Glauber dynamics of the Ising ferromagnet on the cubic lattice with a site on every edge

Every site of the cubic lattice with a site on every edge (each corner site has 6 neighbours; each edge site has 2 neighbours) has a spin + or −. A configuration's weight has a factor 2 per bond with equal spins. At rate 1 each site is redrawn given the rest. Bound the generator's least nonzero decay rate Δ, for all large periodic systems whose sides are multiples of 6 cells.

All bounds and ranges are rounded outwards (lower limits down, upper ones up). The percentage width comes from the printed bounds.

Dobrushin's bound. A one-site difference between two coupled copies heals at rate 1. It spreads to a neighbour no faster than its influence, the total variation by which it changes that neighbour's law. So Δ ≥ 1 − Σ influence. Throughout, outside neighbours are treated as independent, even if shared or adjacent, which only adds cases. A site's law, as one neighbour (the partner) changes, with one row for each value of its odds:
other neighbours | odds +:− without the partner | P(+) if the partner is +, − | influence
corner site:
+++++ | 32:1 | 64/65, 16/17 | 48/1105
++++− | 8:1 | 16/17, 4/5 | 12/85
+++−− | 2:1 | 4/5, 1/2 | 3/10
++−−− | 1:2 | 1/2, 1/5 | 3/10
+−−−− | 1:8 | 1/5, 1/17 | 12/85
−−−−− | 1:32 | 1/17, 1/65 | 48/1105
edge site:
+ | 2:1 | 4/5, 1/2 | 3/10
− | 1:2 | 1/2, 1/5 | 3/10
Here weighting corner and edge sites 7:4 multiplies each term by the neighbour's weight over the site's, and 1 − max((24/7)·0.3, (7/2)·0.3) is −1/20, so it fails.

Pairs. Minus the generator is a sum H of projectors hₓ = 1 − (conditional average over site x), which commute unless adjacent, so H² ≥ H + Σ{h,h′} over bonds. Also {h,h′} ≥ −c(th + h′/t) for any t > 0, with c the two sites' maximal correlation given the rest. The largest distinct values:
their odds without each other | joint weights | c²
2:1, 2:1 | [[4,1], [1,1]] | 3²/(5·2·5·2) = 9/100
So the largest c equals the largest influence, and this gains nothing on Dobrushin.

The coefficient of h may depend on the other sites, which h leaves alone. An exact check shows {h,h′} + ah + a′h′ ≥ 0 with these a, listed by the site's odds without its partner, for partner +, −:
corner site: 32:1 → 0.1655, −0.0077; 8:1 → 0.2002, 0.0534; 2:1 → 0.2216, 0.1655; 1:2 → 0.1655, 0.2216; 1:8 → 0.0534, 0.2002; 1:32 → −0.0077, 0.1655
edge site: 2:1 → 0.4965, 0.4965; 1:2 → 0.4965, 0.4965
Over its bonds, a site's a add up, for example, to −0.0077 + 5·0.2002 = 0.9933 amid +++++− (corner); 2·0.0534 + 4·0.2216 = 0.9932 amid ++++−− (corner); 3·0.1655 + 3·0.1655 = 0.993 amid +++−−− (corner); 4·0.2216 + 2·0.0534 = 0.9932 amid ++−−−− (corner); 5·0.2002 − 0.0077 = 0.9933 amid +−−−−− (corner); 2·0.4965 = 0.993 amid ++ (edge); 0.4965 + 0.4965 = 0.993 amid +− (edge); 2·0.4965 = 0.993 amid −− (edge). The largest possible sum is 0.9933, so Δ ≥ 0.0067.

Clusters. A semidefinite program shares the products in H² among the bonds and the connected sets of k sites, so that each set's Σb{h,h′} + Σah is ≥ 0 for every boundary. Then Δ ≥ 1 − Σa, summed over the sets that contain a site.
k | shapes | boundary cases | Δ ≥ (each a constant) | Δ ≥ (each a depends on the neighbours) | unknowns in the latter | seconds
2 | 1 | 12 | fails (≈ −0.039) | 0.00703 | 16 | 0.01
3 | 2 | 48 | fails (≈ −0.039) | 0.0498 | 54 | 0.06
4 | 2 | 88 | 0.00429 | 0.0727 | 84 | 0.3
5 | 4 | 259 | 0.0411 | 0.0865 | 158 | 7
Without the positive products of non-neighbours, k = 5 gives 0.0396.

Upper bound. Δ ≤ ⟨H²⟩/⟨H⟩ for any test function. Take Σεₓuₓ, with u = 1, −1 on +, − and ε of one sign, of size 2:1 on corner and edge sites. With dₓ = hₓuₓ, the ratio is 1 + 2Σ_bonds Re(ε*ε′)⟨dd′⟩/Σ_sites |ε|²⟨d²⟩. Each average lies between its extremes over all boundary conditions of a surrounding patch:
patch | ⟨d²⟩ corner | ⟨d²⟩ edge | ⟨dd′⟩ | Δ ≤
8 sites (0.02 s) | 0.417 to 0.584 | 0.719 to 0.89 | −0.175 to −0.125 | 0.401
10 sites (0.03 s) | 0.422 to 0.582 | 0.726 to 0.881 | −0.175 to −0.126 | 0.392
14 sites (0.04 s) | 0.43 to 0.58 | 0.756 to 0.847 | −0.174 to −0.13 | 0.359
20 sites (0.5 s) | 0.448 to 0.575 | 0.758 to 0.844 | −0.173 to −0.133 | 0.340
Per cell, the last is 1 + (−24·0.133)/(4·0.575 + 3·0.844). So 0.0865 ≤ Δ ≤ 0.340, a width of 75% of the upper bound.